A biaxial molecular magnet of spin 17/2 in a tilted field: bounds from sums of squares

A giant spin has the anisotropy D S_z² + E′(S_x² − S_y²), with D = −1 and E′ = 0.2, so that z is its easy axis and x its hard one. The Zeeman field is (8, 0, 1.5). On the 18 states of S = 17/2, with [S_x, S_y] = iS_z,
H = 0.2 S_x² − 0.2 S_y² − S_z² − 8 S_x − 1.5 S_z.
Bound the lowest eigenvalue E.

Bounds are rounded outwards (lower ones down, upper ones up). Gaps and percentages come from the printed numbers, unless stated otherwise.

A coherent state along the unit vector n has ⟨S_x²⟩ = 68 n_x² + 4.25, so ⟨H⟩ = 13.6 n_x² − 13.6 n_y² − 68 n_z² − 68 n_x − 12.75 n_z − 4.25. At n = (0.384, 0, √0.852544), E ≤ −98.1020. At the unrounded minimum the curvatures of ⟨H⟩/S are 14.425 and 17.991, so harmonic fluctuations would lower its −98.10209 by (√17.991 − √14.425)²/4, to −98.15128 (uncertified). With m the projection on the unrounded best n, the states m = 15/2 and 13/2 lie 16.2 and 30.9 above m = 17/2, and |⟨17/2|H|13/2⟩| ≈ 1.30. Mixing m ≥ 13/2 gives E ≤ −98.15721, m ≥ 9/2 gives E ≤ −98.15852 and m ≥ 1/2 gives E ≤ −98.15854.

Berezin–Lieb. H is an integral over coherent-state projectors, which resolve the identity, of a function found by S_x → 9.5 n_x and S_x² → 9.5·10 n_x² − 4.75. So E is at least that function's minimum on the sphere. The function is 19 n_x² − 19 n_y² − 95 n_z² − 76 n_x − 14.25 n_z + 4.75. Adding 102.505 (n² − 1) and completing squares, E ≥ 4.75 − 102.505 − 38²/121.505 − 7.125²/7.505 ≥ −116.4036.

Real squares. Adding 1.089 times the Casimir S_x² + S_y² + S_z² = 80.75 gives H + 87.93675 = 1.289 S_x² + 0.889 S_y² + 0.089 S_z² − 8 S_x − 1.5 S_z. Completing each square, E ≥ −87.93675 − 4²/1.289 − 0.75²/0.089 ≥ −106.6697. Equality would need the sharp values S_x ≈ 3.10, S_y = 0 and S_z ≈ 8.43, against ΔS_x ΔS_y ≥ |⟨S_z⟩|/2 ≈ 4.215.

Complex squares are positive too, and bring in the commutators:
A = 1.23123 S_x + 1.00947 iS_y − 3.994715, A†A = 1.5159273129 S_x² + 1.0190296809 S_y² − 9.8368258989 S_x − 1.2428897481 S_z + 15.957747931225,
B = 0.03123 S_z − 0.01057 iS_y − 0.245265, B†B = 0.0001117249 S_y² + 0.0009753129 S_z² − 0.0003301011 S_x − 0.0153192519 S_z + 0.060154920225.
With 1.03123 times the Casimir,
H + 83.2718225 = 1.23123 S_x² + 0.83123 S_y² + 0.03123 S_z² − 8 S_x − 1.5 S_z = A†A/1.23123 + B†B/0.03123 + r S_y² − 3.994715²/1.23123 − 0.245265²/0.03123,
where r = 0.83123 − 1.00947²/1.23123 − 0.01057²/0.03123 ≈ 7.5×10⁻⁷ > 0. So E ≥ −83.2718225 − 3.994715²/1.23123 − 0.245265²/0.03123 ≥ −98.15884.

Diagonalization gives E ≤ −98.158541, which is about 0.0565 below the best coherent state's −98.10209. Gaps are shares of that 0.0565. The ground state's unrounded moments give ⟨A†A/1.23123⟩ ≈ 3.2×10⁻⁶, ⟨B†B/0.03123⟩ ≈ 0.00028 and ⟨r S_y²⟩ ≈ 3.6×10⁻⁶. The harmonic estimate is too high by 13%. The best sums of squares of polynomials of degree d in the spin give these bounds, beside the (uncertified) moments of their dual solutions. Each row has its own certificate, which isn't printed, so d = 1 can beat the rounded squares above.
d | operators | E ≥ | gap | ⟨S_x²⟩ | ⟨S_y²⟩ | ⟨S_z²⟩ | ⟨S_x⟩ | ⟨S_z⟩ | time
1 | 4 | −98.158828 | 0.51% | 13.75 | 4.79 | 62.22 | 3.24 | 7.85 | 30 ms
2 | 9 | −98.158542 | 0.0018% | 13.75 | 4.79 | 62.22 | 3.24 | 7.85 | 50 ms
exact | – | −98.158542 | – | 13.75 | 4.79 | 62.22 | 3.24 | 7.85 | –

For other spins, with the linear terms multiplied by S/8.5, the energy, that scale and each method's gap are below. The row S = 17/2 uses the figures above, and the others unrounded ones.
S | E ≤ | scale | Berezin–Lieb | real squares | d = 1 | d = 2
2 | −5.6066 | 0.00943 | 53622% | 20703% | 11788% | 0.75%
4 | −21.9490 | 0.0237 | 38551% | 16785% | 4183% | 2.0%
17/2 | −98.1585 | 0.0565 | 32292% | 15064% | 0.51% | 0.0018%
17 | −391.0625 | 0.118 | 30083% | 14494% | 0.46% | ≤0.01%
34 | −1561.2116 | 0.240 | 29061% | 14236% | 0.27% | ≤0.01%